A one-dimensional cluster A₃B₃ with contact forces

The real line holds three bosons A of mass 1 and three bosons B of mass 2. H = Σpᵢ²/2mᵢ + Σgᵢⱼδ(xᵢ − xⱼ) over 15 pairs (ħ = 1), where g(AA) = −2, g(AB) = −3 and g(BB) = 1. Is A₃B₃ stable, and where is the bottom E of its spectrum?

Decimal bounds, including those on the margin of stability, are rounded outwards (lower ones down, upper ones up). Percentages come from the printed bounds.

A pair of reduced mass μ has the cusp exp(−κ|x|), with κ = −μg: κ(AA) = 2 × 1/2 = 1, κ(AB) = 3 × 2/3 = 2 and κ(BB) = −1 × 1 = −1. So A₂ is bound at −½ × 1 × 2 = −1 and AB is bound at −½ × 2 × 3 = −3.

Hall–Post: the internal kinetic energy is the sum of the pairs' relative ones with weights (mᵢ + mⱼ)/9, and each weight divides that pair's energy. Dropping the BB repulsion leaves E ≥ −3 × 1/(2/9) − 9 × 3/(1/3) = −189/2 = −94.5000.

Barta: E is at least the least Hψ/ψ of any positive ψ. The product ψ of the 15 cusps cancels every δ, and decays in each gap at the rate a = Σκ of the pairs spanning it. With vᵢ = −∂ᵢ ln ψ/mᵢ, the ten orderings up to reflection have
ordering | a | v | Hψ/ψ = −Σ½mv² | probability
AAABBB | 8, 14, 18, 10, 4 | −8, −6, −4, 4, 3, 2 | −87 | 0.0300
AABABB | 8, 14, 10, 10, 4 | −8, −6, 2, 0, 3, 2 | −67 | 0.0540
AABBAB | 8, 14, 10, 8, 4 | −8, −6, 2, 1, 4, 2 | −67 | 0.0675
AABBBA | 8, 14, 10, 8, 8 | −8, −6, 2, 1, 0, 8 | −87 | 0.0337
ABAABB | 8, 8, 10, 10, 4 | −8, 0, −2, 0, 3, 2 | −47 | 0.0945
ABABAB | 8, 8, 10, 8, 4 | −8, 0, −2, 1, 4, 2 | −47 | 0.1181
ABABBA | 8, 8, 10, 8, 8 | −8, 0, −2, 1, 0, 8 | −67 | 0.0590
ABBAAB | 8, 8, 10, 8, 4 | −8, 0, −1, 2, 4, 2 | −47 | 0.1181
BAAABB | 4, 8, 10, 10, 4 | −2, −4, −2, 0, 3, 2 | −27 | 0.1889
BAABAB | 4, 8, 10, 8, 4 | −2, −4, −2, 1, 4, 2 | −27 | 0.2362
The least value, in AAABBB and AABBBA, proves E ≥ −87. The probabilities go as 1/Πa, and averaging with their unrounded values gives E ≤ −47649/1067 ≤ −44.6569.

The v need not be a gradient. Squaring ∂ᵢ + mᵢvᵢ proves E ≥ −max Σ½mv² whenever the separation speeds of two neighbours, before and after their exchange, add up to at least −2g: 4 for AA, 6 for AB and −2 for BB. The optimum rounds to this, with v reversed and negated in mirror images.
ordering | v | Σ½mv²
AAABBB | −6.51, −4.51, −2.51, 3.25, 2.25, 1.25 | 51.69765
AABABB | −6.97, −4.97, 0.35, 0.59, 3.16, 2.16 | 51.58865
AABBAB | −6.83, −4.83, 0.98, −0.02, 3.41, 3.15 | 51.68625
AABBBA | −6.34, −4.34, 1.78, 0.78, −0.22, 6.04 | 51.5816
ABAABB | −7.23, −2.14, −1.46, 0.54, 3.6, 2.6 | 51.64765
ABABAB | −7.25, −1.83, −1.64, 0.77, 3.71, 3.64 | 51.6995
ABABBA | −6.93, −1.3, −1.42, 1.58, 0.58, 6.65 | 51.6547
ABBAAB | −6.84, −1.03, −2.03, 1.56, 3.56, 3.93 | 51.5731
BAAABB | −4.48, −3.57, −1.57, 0.43, 3.92, 2.92 | 51.66055
BAABAB | −4.33, −3.75, −1.75, 1.25, 3.76, 3.95 | 51.5452
In ABABBA, for instance, AB has 5.63 + 0.37 = 6 with BAABBA, BA has −0.12 + 6.12 = 6 with AABBBA, AB has 3 + 3 = 6 with ABBABA, BB has 2 × (−1) = −2 and BA has 6.07 − 0.07 = 6 with ABABAB. Hence E ≥ −51.6995.

For an upper bound, let the rate in a gap depend freely on the two groups that it separates: a = 7.1 for A–A₂B₃, 6.3 for B–A₃B₂, 12.6 for A₂–AB₃, 9.8 for AB–A₂B₂, 11.7 for B₂–A₃B, 16.3 for A₃–B₃ and 11.6 for A₂B–AB₂.
ordering | probability | v | Σ½mv² | contacts Σga
AAABBB | 0.0553 | −7.1, −5.5, −3.7, 2.3, 2.7, 3.15 | 69.68 | −14.2 − 25.2 − 48.9 + 11.7 + 6.3 = −70.3
AABABB | 0.0778 | −7.1, −5.5, 0.5, −0.1, 2.7, 3.15 | 57.80 | −14.2 − 37.8 − 34.8 − 35.1 + 6.3 = −115.6
AABBAB | 0.0928 | −7.1, −5.5, 0.5, 0.9, 3.5, 3.15 | 57.44 | −14.2 − 37.8 + 11.6 − 29.4 − 18.9 = −88.7
AABBBA | 0.0824 | −7.1, −5.5, 0.5, 0.9, 1.35, 7.1 | 68.42 | −14.2 − 37.8 + 11.6 + 9.8 − 21.3 = −51.9
ABAABB | 0.1000 | −7.1, −1.35, −1.8, −0.1, 2.7, 3.15 | 45.87 | −21.3 − 29.4 − 23.2 − 35.1 + 6.3 = −102.7
ABABAB | 0.1193 | −7.1, −1.35, −1.8, 0.9, 3.5, 3.15 | 45.51 | −21.3 − 29.4 − 34.8 − 29.4 − 18.9 = −133.8
ABABBA | 0.1059 | −7.1, −1.35, −1.8, 0.9, 1.35, 7.1 | 56.49 | −21.3 − 29.4 − 34.8 + 9.8 − 21.3 = −97
ABBAAB | 0.1193 | −7.1, −1.35, −0.9, 1.8, 3.5, 3.15 | 45.51 | −21.3 + 9.8 − 34.8 − 19.6 − 18.9 = −84.8
BAAABB | 0.1127 | −3.15, −3.5, −1.8, −0.1, 2.7, 3.15 | 34.89 | −18.9 − 19.6 − 23.2 − 35.1 + 6.3 = −90.5
BAABAB | 0.1345 | −3.15, −3.5, −1.8, 0.9, 3.5, 3.15 | 34.53 | −18.9 − 19.6 − 34.8 − 29.4 − 18.9 = −121.6
The unrounded entries give E ≤ −49.2472, and sums of 3, 8 and 24 such functions, which lack in–out correlation between identical particles, give −49.5134, −49.6414 and −49.7435 (1.2 s).

Against E ≤ −49.7435, relative gaps are 90% for Hall–Post, 75% for Barta and 3.8% for the unrounded v, whose bound is −51.6329 (40 ms). Dropping the BB repulsion lowers that to −59.270. Uncertified, the optimum's multipliers (and the trial state) give probability 0.093 (0.126) to BAABAB, 0.108 (0.120) to ABBAAB and 0.111 (0.120) to ABABAB, the trial state's three likeliest orderings, while ⟨δ⟩ is 3.08 (3.01) for AA, 3.38 (3.29) for AB and 2.15 (2.52) for BB.

The same bound on the fragments gives thresholds of at least −35.3895 for B + A₃B₂, at least −25.7279 for A + A₂B₃, at least −20.5656 for AB + A₂B₂, −19 for B₂ + A₃B, at least −15.1250 for A₂B + AB₂, at least −9.9844 for A₂ + AB₃ and −4 for A₃ + B₃. So A₃B₃ is stable, by at least 14.3540, or about 29% of |E|.